Ising model on the rectangular lattice, with J₁, J₂, J₃ and J₄

The infinite rectangular lattice consists of the integer points (x, y), with metric R² = x² + 2y². Each site has a spin σ = ±1, and H = Σ J σᵢσⱼ, counting each pair once, with couplings labelled by symmetry class.

class | R² | example | pairs per site
1 | 1 | (0,0) to (1,0) | 1
2 | 2 | (0,0) to (0,1) | 1
3 | 3 | (0,0) to (1,1) | 2
4 | 4 | (0,0) to (2,0) | 1

Bound the ground-state energy per site, E₀, for (J₁, J₂, J₃, J₄) = (1, 1, 1, 1), (−6, −3, 2, 1), (4, 1, 1, 1), (8, −1, 1, 6) and (−5, 1, −1, 1).

With spatial averages C = ⟨σᵢσⱼ⟩, the energy per site is E = J₁C₁ + J₂C₂ + 2J₃C₃ + J₄C₄. An inequality that holds in every state of a small cluster can be averaged over all the cluster's symmetry images. That makes it a linear constraint on these moments in any configuration, periodic or not. Below, a, b, c, … are the values on a cluster's sites, in order, and brackets give the classes of their pairs. Each step adds a constraint that the last optimum violates, and minimizes E again. The steps were picked from a wider search, with the final certificate known.

For (1, 1, 1, 1), E = C₁ + C₂ + 2C₃ + C₄. Term by term, E ≥ −5 at the moments (C₁, C₂, C₃, C₄) = (−1, −1, −1, −1).
On the triangle a (0,0), b (2,0), c (1,1) [ac, bc in class 3; ab in 4], ⟨(a+b+c)²⟩ = 3 + 4C₃ + 2C₄ ≥ 1, as the sum is odd, so L₁ = 1 + 2C₃ + C₄ ≥ 0. It was −2 at the last optimum; now linear programming gives E ≥ −3 at (−1, −1, −1, 1).
On the right triangle a (0,0), b (1,0), c (0,1) [ab in 1; ac in 2; bc in 3], (a+b+c)² ≥ 1 gives L₂ = 1 + C₁ + C₂ + C₃ ≥ 0. It was −2; now E ≥ −2 at (−1, 0, 0, −1).
The certificate is E + 2 = (1/2)L₁ + L₂ + (1/2)(1 + C₄), in which no term is negative. From above, a search of periodic cells suggests σ = −1 only where x + 2y ≡ 0, 1 mod 4 (4-site cell). Per cell 2 of 4, 4 of 4, 4 of 8 and 4 of 4 pairs are antiparallel, and the moments are (0, −1, 0, −1), so E₀ = −2.
Relative to the ordering energy (a uniformly random configuration’s energy minus this one’s), 2, the gap went 150%, 50%, 0, and dropping one constraint reopens it to 50% (L₁) or 50% (L₂). The simpler choice of σ = −1 only where x ≡ 0 mod 2 (2-site cell) has moments (−1, 1, −1, 1), so the certificate's nonzero term is 1 + C₄ = 2, and it lies (1/2)·2 = 1 above the lower bound.

For (−6, −3, 2, 1), E = −6C₁ − 3C₂ + 4C₃ + C₄. With L₁ and L₂, E ≥ −12 at (1, 1, −1, 1).
On the sites of L₂, (b+c−a)² ≥ 1 gives L₃ = 1 − C₁ − C₂ + C₃ ≥ 0. It was −2; now E ≥ −7 at (1, 0, 0, −1).
On (0,0), (1,0), (2,0) [ab, bc in 1; ac in 4], (a−b+c)² ≥ 1 gives L₄ = 1 − 2C₁ + C₄ ≥ 0. It was −2; now E ≥ −6 at (1, −1, −1, 1).
The certificate is E + 6 = (1/2)L₁ + 3L₃ + (1/2)L₄ + 2(1 − C₁). Take σ = −1 only where y ≡ 0 mod 2 (2-site cell). Per cell 0 of 2, 2 of 2, 4 of 4 and 0 of 2 pairs are antiparallel, which matches the optimum, so E₀ = −6.
Relative to the ordering energy, 6, the gap went 100%, 17%, 0, and dropping one constraint reopens it to 100% (L₃) or 17% (L₄). Dropping just L₁ costs nothing. For general couplings the multipliers are (J₂ + 2J₃)/2 on L₁, −J₂ on L₃, (2J₄ − J₂ − 2J₃)/2 on L₄ and 2J₂ + 2J₃ − J₁ − 2J₄ on (1 − C₁). Varying J₄ alone, the proof holds for 1/2 ≤ J₄ ≤ 2. Above 2 the structure is beaten by σ = −1 only where x ≡ 0, 1 mod 4 (4-site cell), with moments (0, 1, 0, −1).

For (4, 1, 1, 1), E = 4C₁ + C₂ + 2C₃ + C₄. With L₁ to L₄, E ≥ −5 at (−1, 0, 0, −1).
On the sites of L₄, (a+b+c)² ≥ 1 gives L₅ = 1 + 2C₁ + C₄ ≥ 0. It was −2; now E ≥ −4 at (−1, 1, −1, 1).
The certificate is E + 4 = (1/2)L₁ + L₂ + (1/2)L₅ + 2(1 + C₁). Take σ = −1 only where x ≡ 0 mod 2 (2-site cell). Per cell 2 of 2, 0 of 2, 4 of 4 and 0 of 2 pairs are antiparallel, which matches the optimum, so E₀ = −4.
Relative to the ordering energy, 4, the gap went 25%, 0, and dropping one constraint reopens it to 50% (L₂) or 25% (L₅). Dropping just L₁ costs nothing. As C₃ = −1 + (1/2)L₁ − (1/2)L₅ + (1 + C₁), and C₃ ≥ −1 always, any configuration within ε of E₀ has −1 ≤ C₃ ≤ −1 + ε.

For (8, −1, 1, 6), E = 8C₁ − C₂ + 2C₃ + 6C₄. With L₁ to L₅, E ≥ −7 at (0, 1, 0, −1).
The certificate is E + 7 = L₁ + 4L₅ + (1 − C₂) + (1 + C₄). Take σ = −1 only where x ≡ 0, 1 mod 4 (4-site cell). Per cell 2 of 4, 0 of 4, 4 of 8 and 4 of 4 pairs are antiparallel, which matches the optimum, so E₀ = −7.
Relative to the ordering energy, 7, dropping one constraint reopens the gap to 14% (L₁) or 114% (L₅). For general couplings the multipliers are J₃ on L₁, J₁/2 on L₅, −J₂ on (1 − C₂) and (2J₄ − J₁ − 2J₃)/2 on (1 + C₄). Varying J₂ alone, the proof holds for J₂ ≤ 0. Above 0 the structure is beaten by σ = −1 only where x + 2y ≡ 0, 1 mod 4 (4-site cell), with moments (0, −1, 0, −1).

For (−5, 1, −1, 1), E = −5C₁ + C₂ − 2C₃ + C₄. With L₁ to L₅, E ≥ −7 at (1, −1, 1, 1).
On the sites of L₂, (a−b+c)² ≥ 1 gives L₆ = 1 − C₁ + C₂ − C₃ ≥ 0. It was −2; now E ≥ −5 at (1, 1, 1, 1).
The certificate is E + 5 = L₄ + L₆ + 2(1 − C₁) + (1 − C₃). Take σ = +1 everywhere. Per cell 0 of 1, 0 of 1, 0 of 2 and 0 of 1 pairs are antiparallel, which matches the optimum, so E₀ = −5.
Relative to the ordering energy, 5, the gap went 40%, 0, and dropping one constraint reopens it to 40% (L₄) or 40% (L₆). As C₄ = 1 + L₄ − 2(1 − C₁), and C₄ ≤ 1 always, any configuration within ε of E₀ has 1 − ε ≤ C₄ ≤ 1.

The searches whose results were kept took 0.3 s.